Ground state of 7 particles with the Coulomb repulsion 1/r on an oblate spheroid

7 identical classical particles lie on the spheroid ρ² + (z/0.5)² = 1 (ρ is the distance from the z axis). Each of the 21 pairs adds v = 1/r, with r the straight-line distance. Enclose the lowest energy E₀ over all configurations.

Bounds are rounded outwards (lower ones down, upper ones up). Gaps come from the printed bounds.

The tangent in r² at r = 1.53 gives v ≥ 0.98039 − 0.13961r² (rounded outwards). All points lie in a ball of squared radius 1, so Σ_pairs r² ≤ 49, and E₀ ≥ 13.74. A regular 7-gon at ρ = 1 has the distances 0.868, 1.564, 1.95. Unrounded, they give v = 1.152382, 0.6395240, 0.5128584, so E₀ ≤ 16.13336.

The best of 600 numerical descents (point group D7h), with its particles grouped by place on the meridian, and with distances and energies from the unrounded positions:
particles | ρ | z | azimuths φ (°) | nearest r | Σv within
7 | 1 | 0 | 0 51 103 154 206 257 309 | 0.868 | 16.133354
The total, verified and rounded up, gives E₀ ≤ 16.13336.

Let K(x, x′) = Σ_m K_m(s, s′) cos m(φ − φ′), s being the place on the meridian. If each K_m is a positive semidefinite form in a few functions of s, then Σ_ij K, with i = j included, is a sum of squares. Subtracting it and sharing the one-body terms among the pairs gives E₀ ≥ 21 min [v − 2K(x, x′) + W(x) + W(x′)] with W = −K(x, x)/6. With functions adapted to the trial configuration above, a semidefinite program picks K at sampled positions, and the minimum is then bounded rigorously on small cells that cover all positions. Its dual, the relaxed optimum, is a pair distribution that no configuration need have. The table gives its (uncertified) particle count and mean z. Gaps are relative to 7a|v′(a)| = 8.06, with a = 0.868 the median nearest distance.
functions for m = 0, 1, … | relaxed optimum | lower bound | gap | seconds
2 1 1 | 7 at ≈0 | 15.141 | 12% | 6.2
4 1 1 1 | 7 at ≈0 | 15.785 | 4.3% | 7.4
5 3 2 1 1 1 | 7 at ≈0 | 16.13265 | 0.0088% | 7.7

A harmonic costs nothing on a thin ring where its own sum vanishes. On the trial's largest row, the unrounded angles give Σ_ij cos m(φ − φ′) = 0 for m = 1 to 5. Most of the best kernel's gap of 0.00071 is lost in passing from sampled positions to whole cells.

In all, 16.13265 ≤ E₀ ≤ 16.13336, a gap of 0.0088% against the tangent's 30%.